Partition function of an Ising spin glass on a 2×4 patch of the triangular lattice

Spins σ = ±1 on sites a to h have H = −ΣJσσ′ over 13 bonds.
J = 1: ab, af, bf, bg, cd, cg, dh, ef, gh
J = −1: ae, bc, ch, fg
Bound ln Z at kT = 1.

Bounds are rounded outwards (lower ones down, upper ones up), and the gaps between them come from the printed numbers.

As a trial state, keep only the tree ab, bc, bf, dh, ef, fg, gh. Correlations multiply along it, with t = tanh(1) = 0.7616, so the other bonds' J⟨σσ⟩ are: ae via bf, −t³; af via b, t²; bg via f, −t²; cd via bfgh, t⁵; cg via bf, t³; ch via bfg, −t⁴. Gibbs–Bogoliubov adds (−t⁴ + t⁵)/T to 8 ln 2 + 7 ln cosh(1), so ln Z ≥ 8.501. Retuning the tree's correlations gives 8.764, with ef moving most, to 0.10.

If a random tree contains each bond with probability ρ, then H is the mean of tree models with couplings J/ρ, and convexity bounds ln Z from above. With the two trees
ab, ae, bc, bf, cd, fg, gh
af, bg, cg, ch, dh, ef, fg
equally likely, ln Z ≤ 8 ln 2 + 6 ln cosh(2) + ln cosh(1) ≤ 13.929. Over all 377 spanning trees, ρ is the effective resistance: 13/29 on bg; 170/377 on bf, cg; 178/377 on af, ch; 209/377 on bc, fg; 212/377 on ab, gh; 233/377 on ae, cd, dh, ef. That gives 13.880.

Any n sites can hold Σρ ≤ n − 1, and within that limit the best ρ evens out |J|/ρ. The densest part is the whole graph, with Σ|J| = 13 for seven tree bonds. So ln Z ≤ 8 ln 2 + 7 ln cosh(13/7) ≤ 13.862, whatever the signs.

Splitting Z by the relative signs of some spins merges them into one, which feels the sum of their fields. Each line bounds one branch's ln Z with its own best ρ, after any constant ΣJσσ′/T among the merged spins.
b = g: field a + h; 1 + 7 ln 2 + 4 ln cosh(3/2) + 2 ln cosh(1) ≤ 10.142
b = −g: field a − 2c + 2f − h; −1 + 7 ln 2 + 6 ln cosh(2) ≤ 11.803
b = g = c: field a + d; 1 + 6 ln 2 + 2 ln cosh(3/2) + 3 ln cosh(1) ≤ 8.172
b = g = −c: field a − d + 2h; 1 + 6 ln 2 + 2 ln cosh(2) + 2 ln cosh(3/2) + ln cosh(1) ≤ 9.954
b = −g = c: field a + d + 2f − 2h; −3 + 6 ln 2 + 5 ln cosh(2) ≤ 7.784
b = −g = −c: field a − d + 2f; 1 + 6 ln 2 + 3 ln cosh(2) + 2 ln cosh(1) ≤ 10.002
b = g = c = e: field d + f; 1 + 5 ln 2 + 4 ln cosh(1) ≤ 6.2009
b = g = c = −e: field 2a + d − f; 1 + 5 ln 2 + 2 ln cosh(2) + 2 ln cosh(1) ≤ 7.9834
b = g = −c = e: field −d + f + 2h; 1 + 5 ln 2 + 2 ln cosh(2) + 2 ln cosh(1) ≤ 7.9834
b = g = −c = −e: field 2a − d − f + 2h; 1 + 5 ln 2 + 4 ln cosh(2) ≤ 9.7658
b = −g = c = e: field d + 3f − 2h; −3 + 5 ln 2 + ln cosh(3) + 2 ln cosh(2) + ln cosh(1) ≤ 5.8589
b = −g = c = −e: field 2a + d + f − 2h; −3 + 5 ln 2 + 4 ln cosh(2) ≤ 5.7658
b = −g = −c = e: field −d + 3f; 1 + 5 ln 2 + ln cosh(3) + 3 ln cosh(1) ≤ 8.0765
b = −g = −c = −e: field 2a − d + f; 1 + 5 ln 2 + 2 ln cosh(2) + 2 ln cosh(1) ≤ 7.9834
The table sums Z over these branches and those of further splits, giving each its own retuned tree for the lower bound. The spins are picked greedily for the upper bound, in an untimed search. Gaps are relative to ln Z − 8 ln 2, which by enumeration is 3.643.
spins merged | ln Z ≥ | ln Z ≤ | gap | time
bg | 8.989 | 11.977 | 82% | 0.05 s
bgc | 9.063 | 10.801 | 48% | 0.09 s
bgce | 9.166 | 10.329 | 32% | 0.1 s
bgced | 9.177 | 9.645 | 13% | 0.1 s

Of six rings of 3 bonds, aef, bcg, bfg, cdh and cgh are frustrated; of five rings of 4 bonds, abfe and abgf are frustrated. Enumeration gives the levels −7 (×4), −5 (×28), −3 (×54), −1 (×50), … and ln Z = 9.188. Bethe's choice ρ = 1 gives 11.184, which the bounds already show to be too high. At other temperatures, without branching, ln Z is bounded as follows.
T | tree ≥ | exact | reweighted ≤
4 | 5.76 | 5.89 | 6.28
2 | 6.41 | 6.73 | 8.21
1/2 | 15.44 | 15.51 | 26.70
1/4 | 29.38 | 29.39 | 52.70